Sharing out the kinetic energy in LiH₆⁸⁺ as a piece of the triangular lattice

Nuclei 1–7, of charges 3, 1, 1, 1, 1, 1, 1, are fixed in the xy plane at (0,1), (1,0), (1,2), (3,0), (3,2), (4,1) and (6,1), with x in units of 0.25 and y in units of 0.25√3. An electron in ℝ³, at distances r₁, …, r₇ from them, has H = −½Δ − 3/r₁ − 1/r₂ − … − 1/r₇ in atomic units. How well do fragments of fewer than 7 nuclei bound its ground energy E from below?

Bounds are rounded outwards (lower ones down, upper ones up). Gaps, and the percentages of them closed, come from the printed bounds.

The point group C₂v makes the sites within {2,3} and {4,5} equivalent. The distances are
site | to 1 | to 2 | to 3 | to 4 | to 5 | to 6 | to 7
1 | 0 | 0.5 | 0.5 | 0.866 | 0.866 | 1 | 1.5
2 | 0.5 | 0 | 0.866 | 0.5 | 1 | 0.866 | 1.32
4 | 0.866 | 0.5 | 1 | 0 | 0.866 | 0.5 | 0.866
6 | 1 | 0.866 | 0.866 | 0.5 | 0.5 | 0 | 0.5
7 | 1.5 | 1.32 | 1.32 | 0.866 | 0.866 | 0.5 | 0

If H is an average of Hamiltonians with charges on fewer sites, E is at least the average of their ground energies, since H's ground state is a trial state for each of these fragments. If each fragment's weight is shared among its images under C₂v, it's enough to match the total charges 3 on {1}, 2 on {2,3}, 2 on {4,5}, 1 on {6} and 1 on {7}. Single atoms do best with charge 9 each and the weights 1/3, 2/9, 2/9, 1/9 and 1/9, which gives E ≥ −40.5. For more sites, a search with linear programs picks weights, and charges in steps of 0.5. Beyond pairs it skips some sets of sites, favouring the most spread out. Pairs are certified in spheroidal coordinates, larger fragments by Birman–Schwinger.

With nearest-neighbour pairs:
−½Δ − 6/r₁ − 3/r₂ (sites 0.5 apart) ≥ −24.26, weight 1/2
−½Δ − 3/r₂ − 6/r₄ (sites 0.5 apart) ≥ −24.26, weight 1/6
−½Δ − 6/r₄ − 3/r₆ (sites 0.5 apart) ≥ −24.26, weight 1/6
−½Δ − 3/r₆ − 6/r₇ (sites 0.5 apart) ≥ −24.26, weight 1/6
The charges add up: (1/2)(6) = 3 on {1}; (1/2)(3) + (1/6)(3) = 2 on {2,3}; (1/6)(6) + (1/6)(6) = 2 on {4,5}; (1/6)(3) + (1/6)(3) = 1 on {6}; (1/6)(6) = 1 on {7}. So E ≥ −(1/2)(24.26) − (1/6)(24.26) − (1/6)(24.26) − (1/6)(24.26) ≥ −24.26.

With all pairs:
−½Δ − 4.5/r₁ − 4.5/r₄ (sites 0.866 apart) ≥ −16.32, weight 2/9
−½Δ − 4.5/r₁ − 4.5/r₆ (sites 1 apart) ≥ −15.32, weight 2/9
−½Δ − 4.5/r₁ − 4.5/r₇ (sites 1.5 apart) ≥ −13.27, weight 2/9
−½Δ − 4.5/r₂ − 4.5/r₃ (sites 0.866 apart) ≥ −16.32, weight 1/9
−½Δ − 4.5/r₂ − 4.5/r₅ (sites 1 apart) ≥ −15.32, weight 2/9
The charges add up: (2/9)(4.5) + (2/9)(4.5) + (2/9)(4.5) = 3 on {1}; (1/9)(9) + (2/9)(4.5) = 2 on {2,3}; (2/9)(4.5) + (2/9)(4.5) = 2 on {4,5}; (2/9)(4.5) = 1 on {6}; (2/9)(4.5) = 1 on {7}. So E ≥ −(2/9)(16.32) − (2/9)(15.32) − (2/9)(13.27) − (1/9)(16.32) − (2/9)(15.32) ≥ −15.20.

With triples:
−½Δ − 3/r₁ − 2/r₂ − 2.5/r₇ (sites 0.5, 1.5, 1.32 apart) ≥ −10.36, weight 4/23
−½Δ − 3/r₁ − 2/r₂ − 3/r₇ ≥ −10.73, weight 13/69
−½Δ − 3.5/r₁ − 2/r₄ − 2.5/r₅ (sites 0.866, 0.866, 0.866 apart) ≥ −11.83, weight 8/69
−½Δ − 4/r₁ − 3/r₄ − 3/r₅ ≥ −15.65, weight 17/69
−½Δ − 4.5/r₁ − 4.5/r₆ (sites 1 apart) ≥ −15.32, weight 8/69
−½Δ − 4/r₂ − 4/r₃ − 3/r₆ (sites 0.866, 0.866, 0.866 apart) ≥ −17.55, weight 11/69
The charges add up: (4/23)(3) + (13/69)(3) + (8/69)(3.5) + (17/69)(4) + (8/69)(4.5) = 3 on {1}; (4/23)(2) + (13/69)(2) + (11/69)(8) = 2 on {2,3}; (8/69)(4.5) + (17/69)(6) = 2 on {4,5}; (8/69)(4.5) + (11/69)(3) = 1 on {6}; (4/23)(2.5) + (13/69)(3) = 1 on {7}. So E ≥ −(4/23)(10.36) − (13/69)(10.73) − (8/69)(11.83) − (17/69)(15.65) − (8/69)(15.32) − (11/69)(17.55) ≥ −13.63.

With quadruples:
−½Δ − 2/r₁ − 2.5/r₂ − 2.5/r₃ − 2/r₇ (sites 0.5, 0.5, 1.5, 0.866, 1.32, 1.32 apart) ≥ −12.82, weight 17/80
−½Δ − 2/r₁ − 2.5/r₂ − 2.5/r₃ − 2.5/r₇ ≥ −13.20, weight 3/20
−½Δ − 3/r₁ − 2.5/r₂ − 2.5/r₆ − 2/r₇ (sites 0.5, 1, 1.5, 0.866, 1.32, 0.5 apart) ≥ −14.32, weight 1/120
−½Δ − 4/r₁ − 3/r₄ − 3/r₅ (sites 0.866, 0.866, 0.866 apart) ≥ −15.65, weight 29/120
−½Δ − 3.5/r₁ − 1.5/r₄ − 2.5/r₆ − 0.5/r₇ (sites 0.866, 1, 1.5, 0.5, 0.866, 0.5 apart) ≥ −11.45, weight 11/30
−½Δ − 4/r₂ − 4/r₃ − 3/r₆ (sites 0.866, 0.866, 0.866 apart) ≥ −17.55, weight 1/48
The charges add up: (17/80)(2) + (3/20)(2) + (1/120)(3) + (29/120)(4) + (11/30)(3.5) = 3 on {1}; (17/80)(5) + (3/20)(5) + (1/120)(2.5) + (1/48)(8) = 2 on {2,3}; (29/120)(6) + (11/30)(1.5) = 2 on {4,5}; (1/120)(2.5) + (11/30)(2.5) + (1/48)(3) = 1 on {6}; (17/80)(2) + (3/20)(2.5) + (1/120)(2) + (11/30)(0.5) = 1 on {7}. So E ≥ −(17/80)(12.82) − (3/20)(13.20) − (1/120)(14.32) − (29/120)(15.65) − (11/30)(11.45) − (1/48)(17.55) ≥ −13.17.

All 7 nuclei together, with 11 Sturmian shells each, give −12.683 ≤ E ≤ −12.645 in 2.1 s. Gaps are measured from −12.645.
fragments | site sets tried | lower | gap/(−E) | previous gap closed | added time
atoms | 5 | −40.5 | 220% | – | –
nearest-neighbour pairs | 4 | −24.26 | 92% | 58% | 0.2 s
all pairs | 13 | −15.20 | 20% | 78% | 0.3 s
triples | 11 | −13.63 | 7.8% | 61% | 15 s
quadruples | 9 | −13.17 | 4.2% | 47% | 36 s

By weight, the chosen pairs are 1.07 apart, against 0.837 over all 21 pairs. Searching again without one pair and its equivalents takes −15.20 to −16.12 for {1,4}, −15.65 for {1,6}, −15.62 for {2,3}, −15.54 for {1,7} and −15.42 for {2,5}. The pair bound lets each fragment choose its own state, with these uncertified moments:
state | ⟨−½Δ⟩ | ⟨1/r⟩ at 1 | ⟨1/r⟩ at 2,3 | ⟨1/r⟩ at 4,5 | ⟨1/r⟩ at 6 | ⟨1/r⟩ at 7
{1,4}, charges 4.5, 4.5 | 8.90 | 2.80 | – | 2.80 | – | –
{1,6}, charges 4.5, 4.5 | 8.84 | 2.68 | – | – | 2.68 | –
{1,7}, charges 4.5, 4.5 | 9.55 | 2.53 | – | – | – | 2.53
{2,3}, charges 4.5, 4.5 | 8.90 | – | 2.80 | – | – | –
{2,5}, charges 4.5, 4.5 | 8.84 | – | 2.68 | 2.68 | – | –
all 7 | 5.0 | 2.94 | 1.98 | 1.42 | 1.29 | 0.796
On average they pay 9.02 of kinetic energy for 24.2 of attraction, where the real state pays 5.0 for 17.6.